Delsarte–Yudin bounds for 8 particles on a circle with the attractive–repulsive power law r³ − 5r

N = 8 classical particles lie on the unit circle in ℝ², and r is the chord between two. The energy E sums r³ − 5r over all 28 pairs, and E₀ is its minimum. Particles may coincide.

Bounds, including those on the energy's second difference in N, are rounded outwards (lower ones down, upper ones up). Gaps and the slack on the trial come from the printed bounds.

Write r³ − 5r as f(t), with t = x·y = 1 − r²/2. For a pair at the angle θ put P_k(t) = cos kθ. By the addition theorem, each structure factor S_k = 1 + (1/4) Σ_pairs P_k(t) is a sum of squares. For h = Σ c_k P_k,
E = 32 c₀ − 4 h(1) + Σ_pairs (f − h) + 4 Σ_(k≥1) c_k S_k,
so E₀ ≥ 32 c₀ − 4 h(1) if h ≤ f and c₁, c₂, … ≥ 0. Numerically f = −2.97 + 0.170 P₁ + 1.43 P₂ + 0.428 P₃ + 0.220 P₄ + 0.135 P₅ + 0.0922 P₆ + 0.0670 P₇ + 0.0509 P₈ + … No coefficient with 1 ≤ k ≤ 20 is below −10⁻⁵.

Linear programs find h, and interval arithmetic proves h ≤ f. The dual optimum (uncertified) gives a particle w partners at each contact point t, and its first negative S_k shows the least degree worth trying next.
degree | t (w) with w ≥ 0.01 | f(t) | lower bound | next S_k ≤ −0.002 (k ≤ 30) | seconds
1 | 0.167 (7) | −4.303 | −120.5 | S₂ = −5.6 | 0.03
2 | 0.655 (7) | −3.58 | −100.28 | S₃ = −4.9 | 0.02
3 | −0.535 (2.3), 0.707 (4.7) | −3.382, −3.379 | −94.66 | S₄ = −5.2 | 0.06
4 | −1 (0.77), −0.221 (2.6), 0.763 (3.6) | −2, −3.997, −3.116 | −93.050 | S₅ = −5.5 | 0.05
5 | −0.87 (2.2), −0.057 (2.4), 0.75 (2.4) | −2.437, −4.196, −3.182 | −92.5095 | S₆ = −4.3 | 0.05
7 | −1 (1), −0.707 (2), 0 (2), 0.707 (2) | −2, −2.93, −4.243, −3.379 | −92.4102780 | – | 0.05

The best of 300 descents has, numerically, the same distances around every particle. Its pairs lie at t = −1 (×4), −0.707 (×8), 0 (×8), 0.707 (×8), where f = −2.000, −2.930, −4.243, −3.378 (at the unrounded t). Its S_k start 0, 0, 0, 0, 0, 0, 0, 8.0. Its verified energy gives −92.4102780 ≤ E₀ ≤ −92.4102779. Random positions average −83.185, so the correlation energy (the amount that the upper bound saves) is 9.225. Relative to the correlation energy, the gap is 304% at degree 1, 85% at 2, 24% at 3, 6.9% at 4, 1.1% at 5 and under 0.0001% at 7.

A short certificate is exactly
h = −3.05838 + 1.2729 P₂ + 0.2864 P₃ + 0.096 P₄ + 0.0312 P₅ + 0.0075 P₆ + 0.0005 P₇,
with h ≤ f proved on 17 subintervals. It has h(1) = −1.36388 against f(1) = 0, so E₀ ≥ −92.41264. Its slack on the trial is 0.00236. From unrounded values, the S_k supply under 0.1% of that. The table shares out the rest, assigning the trial's pairs to the nearest local minimum of f − h.
t | P₂, P₃, P₄, P₅, P₆, P₇ | f | h | pairs | share of slack
−1 | 1, −1, 1, −1, 1, −1 | −2.00000 | −2.00008 | 4 | 13.5%
−0.7 | −0.02, 0.728, −0.999, 0.671, 0.06, −0.755 | −2.95025 | −2.95026 | 8 | 1.8%
0.006 | −1, −0.018, 1, 0.03, −0.999, −0.042 | −4.24681 | −4.24695 | 8 | 47.2%
0.707 | −0.0003, −0.707, −1, −0.707, 0.001, 0.708 | −3.37895 | −3.37906 | 8 | 37.5%

The same h gives E₀ ≥ −1.52919N² + 0.68194N for every N.
N | lower | upper
6 | −50.960 | −50.784
7 | −70.1568 | −70.1157
8 | −92.41264 | −92.4102779
9 | −117.7270 | −117.6715
10 | −146.100 | −145.901
With the best bounds for 8, this puts E₀(9) − 2E₀(8) + E₀(7) between −3.064 and −2.966.